Degenerate orbitals and ferromagnetism on a graph of six sites and eight bonds

N electrons have the one-particle Hamiltonian T for each spin, and a repulsion U > 0 on every site. Find the lowest eigenvalue E₀ and all ground states for
  (a) T = (c₁†c₂ + c₁†c₃ + c₂†c₃ + c₃†c₄ + 2c₃†c₅ + c₃†c₆ + c₄†c₅ + c₅†c₆ + h.c.) + 2c₃†c₃ + c₅†c₅; N = 3
  (b) T = (−2c₁†c₂ + 2c₁†c₃ − c₂†c₃ + 2c₃†c₄ + 3c₃†c₅ + 2c₃†c₆ + 2c₄†c₅ + c₅†c₆ + h.c.) − 3c₂†c₂ + 2c₃†c₃ − 2c₅†c₅ − 3c₆†c₆; N = 3
  (c) T = (c₁†c₂ − c₁†c₃ − c₂†c₃ + 4c₃†c₄ + 4c₃†c₅ − 2c₃†c₆ + 2c₄†c₅ − c₅†c₆ + h.c.) + 8c₃†c₃ + 3c₄†c₄ + c₅†c₅; N = 3
  (d) T = (2c₁†c₂ + c₁†c₃ + 2c₂†c₃ + c₃†c₄ + 2c₃†c₅ − c₃†c₆ + c₄†c₅ − c₅†c₆ + h.c.) + 3c₂†c₂ + 2c₃†c₃ + c₅†c₅; N = 3

(a) With b = c₁ + c₂ + c₃, c₃ + c₄ + c₅, c₃ + c₅ + c₆, Σ b†b has T's hoppings and the diagonal (1, 1, 3, 1, 2, 1). So T = Σ b†b − Σ c†c, and as the squares and the repulsion are nonnegative, E₀ ≥ −N = −3. Equality requires that no site is doubly occupied, and that all electrons are in orbitals that every b annihilates. These are spanned by
  φ₁ = (−1, 1, 0, 0, 0, 0)
  φ₂ = (1, 0, −1, 0, 1, 0)
  φ₃ = (1, 0, −1, 1, 0, 1)
Filling each with spin up reaches the bound. Sites 2, 5 and 6 belong to one orbital each, so in a ground state each orbital has just one electron. Where two orbitals overlap, avoiding double occupancy then makes their spins symmetric (Mielke and Tasaki). Some of the overlaps link φ₁ and φ₂ at site 1; φ₁ and φ₃ at site 1, so the ground states are one multiplet of spin 3/2, at E₀ = −3.

(b) With b = 2c₁ − c₂ + c₃, c₃ + 2c₄ + c₅, 2c₃ + c₅ + c₆, Σ b†b has T's hoppings and the diagonal (4, 1, 6, 4, 2, 1). So T = Σ b†b − 4Σ c†c, and E₀ ≥ −4N = −12. The null orbitals are
  φ₁ = (1, 2, 0, 0, 0, 0)
  φ₂ = (1, 0, −2, −1, 4, 0)
  φ₃ = (1, 0, −2, 1, 0, 4)
Sites 2, 5 and 6 belong to one orbital each. Some of the overlaps link φ₁ and φ₂ at site 1; φ₁ and φ₃ at site 1, so the ground states are one multiplet of spin 3/2, at E₀ = −12.

(c) With b = c₁ + c₂ − c₃, 2c₃ + 2c₄ + c₅, 2c₃ + c₅ − c₆, Σ b†b has T's hoppings and the diagonal (1, 1, 9, 4, 2, 1). So T = Σ b†b − Σ c†c, and E₀ ≥ −N = −3. The null orbitals are
  φ₁ = (−1, 1, 0, 0, 0, 0)
  φ₂ = (−1, 0, −1, 0, 2, 0)
  φ₃ = (1, 0, 1, −1, 0, 2)
Sites 2, 5 and 6 belong to one orbital each. Some of the overlaps link φ₁ and φ₂ at site 1; φ₁ and φ₃ at site 1, so the ground states are one multiplet of spin 3/2, at E₀ = −3.

(d) With b = c₁ + 2c₂ + c₃, c₃ + c₄ + c₅, c₃ + c₅ − c₆, Σ b†b has T's hoppings and the diagonal (1, 4, 3, 1, 2, 1). So T = Σ b†b − Σ c†c, and E₀ ≥ −N = −3. The null orbitals are
  φ₁ = (−2, 1, 0, 0, 0, 0)
  φ₂ = (1, 0, −1, 0, 1, 0)
  φ₃ = (−1, 0, 1, −1, 0, 1)
Sites 2, 5 and 6 belong to one orbital each. Some of the overlaps link φ₁ and φ₂ at site 1; φ₁ and φ₃ at site 1, so the ground states are one multiplet of spin 3/2, at E₀ = −3.